Local energies for two electrons on a square antiprism

The bonds ⟨ij⟩ are 1–2, 1–3, 1–7, 1–8, 2–3, 2–4, 2–8, 3–4, 3–5, 4–5, 4–6, 5–6, 5–7, 6–7, 6–8, 7–8. An up and a down electron hop with amplitude −t, and have energy U on the same site and V on bonded sites. Enclose the lowest eigenvalue E₀ for
  (a) t = 3; U = 8; V = −2
  (b) t = 1; U = 8; V = 0
  (c) t = 2; U = −2; V = −1

Bounds are rounded outwards (lower ones down, upper ones up). Percentages come from the rounded numbers as printed.

(a) Let ψ depend on the particles' sites, in the order named. No off-diagonal element is positive, so by Perron–Frobenius some ground state is nonnegative and has every symmetry. Up to the site permutations (1 2 3 4 5 6 7 8) and (1 3)(4 8)(5 7), and exchanging the electrons, the amplitudes (with their weights) are ψ₁ on [1,1] (8), ψ₂ on [1,2] (16), ψ₃ on [1,3] (16), ψ₄ on [1,4] (16), ψ₅ on [1,5] (8). The weight w counts the configurations that share an amplitude. H is symmetric for the squared norm Σ wψ², and ⟨H⟩ = Σ wψ(Hψ)/Σ wψ². On the amplitudes, H acts as
  (Hψ)₁ = 8ψ₁ − 12ψ₂ − 12ψ₃
  (Hψ)₂ = −6ψ₁ − 8ψ₂ − 6ψ₃ − 6ψ₄
  (Hψ)₃ = −6ψ₁ − 6ψ₂ − 2ψ₃ − 6ψ₄ − 6ψ₅
  (Hψ)₄ = −6ψ₂ − 6ψ₃ − 6ψ₄ − 6ψ₅
  (Hψ)₅ = −12ψ₃ − 12ψ₄
The row sums are −16, −26, −26, −24, −24, so E₀ ≥ −26 (Gershgorin).

For any positive ψ, the lowest level is a weighted average of the entry-by-entry ratios Hψ/ψ, as the overlap of ψ with that nonnegative ground state shows. So the least ratio is a lower bound (Barta), while ⟨H⟩ is an upper bound. ψ = (3, 4, 4, 4, 4) gives Hψ = (−72, −98, −98, −96, −96), with ratios −24, −24.5, −24.5, −24, −24. The least gives E₀ ≥ −49/2 = −24.5, and ⟨H⟩ = (−1728 − 6272 − 6272 − 6144 − 3072)/(72 + 256 + 256 + 256 + 128) = −2936/121 ≤ −24.2644.

ψ = (29, 39, 39, 38, 38) gives Hψ = (−704, −948, −942, −924, −924), with ratios of about −24.28, −24.31, −24.15, −24.32, −24.32. The least gives E₀ ≥ −462/19 ≥ −24.3158, and ⟨H⟩ = (−163328 − 591552 − 587808 − 561792 − 280896)/(6728 + 24336 + 24336 + 23104 + 11552) ≤ −24.2668.

Hence −24.3158 ≤ E₀ ≤ −24.2668, a gap of 0.22% of the trial energy's depth below the best unsymmetrized configuration (at −2). Numerically (uncertified) E₀ ≈ −24.2670, so the lower bound has over 99% of the slack.

(b) Now
  (Hψ)₁ = 8ψ₁ − 4ψ₂ − 4ψ₃
  (Hψ)₂ = −2ψ₁ − 2ψ₂ − 2ψ₃ − 2ψ₄
  (Hψ)₃ = −2ψ₁ − 2ψ₂ − 2ψ₄ − 2ψ₅
  (Hψ)₄ = −2ψ₂ − 2ψ₃ − 2ψ₄ − 2ψ₅
  (Hψ)₅ = −4ψ₃ − 4ψ₄
The row sums are 0, −8, −8, −8, −8, so E₀ ≥ −8.

ψ = (9, 17, 17, 19, 19) gives Hψ = (−64, −124, −128, −144, −144), with ratios of about −7.11, −7.29, −7.53, −7.58, −7.58. The least gives E₀ ≥ −144/19 ≥ −7.5790, and ⟨H⟩ = (−4608 − 33728 − 34816 − 43776 − 21888)/(648 + 4624 + 4624 + 5776 + 2888) = −2169/290 ≤ −7.4793.

ψ = (39, 74, 77, 87, 88) gives Hψ = (−292, −554, −576, −652, −656), with ratios of about −7.49, −7.49, −7.48, −7.49, −7.45. The least gives E₀ ≥ −652/87 ≥ −7.4943, and ⟨H⟩ = (−91104 − 655936 − 709632 − 907584 − 461824)/(12168 + 87616 + 94864 + 121104 + 61952) ≤ −7.4822.

Hence −7.4943 ≤ E₀ ≤ −7.4822, a gap of 0.16% of the trial energy's depth below the best unsymmetrized configuration (at 0). Numerically E₀ ≈ −7.4823, so the lower bound has over 99% of the slack.

(c) Now
  (Hψ)₁ = −2ψ₁ − 8ψ₂ − 8ψ₃
  (Hψ)₂ = −4ψ₁ − 5ψ₂ − 4ψ₃ − 4ψ₄
  (Hψ)₃ = −4ψ₁ − 4ψ₂ − ψ₃ − 4ψ₄ − 4ψ₅
  (Hψ)₄ = −4ψ₂ − 4ψ₃ − 4ψ₄ − 4ψ₅
  (Hψ)₅ = −8ψ₃ − 8ψ₄
The row sums are −18, −17, −17, −16, −16, so E₀ ≥ −18.

ψ = (10, 9, 9, 8, 8) gives Hψ = (−164, −153, −149, −136, −136), with ratios of about −16.4, −17, −16.56, −17, −17. The least gives E₀ ≥ −17, and ⟨H⟩ = (−13120 − 22032 − 21456 − 17408 − 8704)/(800 + 1296 + 1296 + 1024 + 512) = −235/14 ≤ −16.7857.

ψ = (75, 70, 69, 63, 63) gives Hψ = (−1262, −1178, −1153, −1060, −1056), with ratios of about −16.83, −16.83, −16.71, −16.83, −16.76. The least gives E₀ ≥ −589/35 ≥ −16.8286, and ⟨H⟩ = (−757200 − 1319360 − 1272912 − 1068480 − 532224)/(45000 + 78400 + 76176 + 63504 + 31752) ≤ −16.7898.

Hence −16.8286 ≤ E₀ ≤ −16.7898, a gap of 0.26% of the trial energy's depth below the best unsymmetrized configuration (at −2). Numerically E₀ ≈ −16.7900, so the lower bound has over 99% of the slack.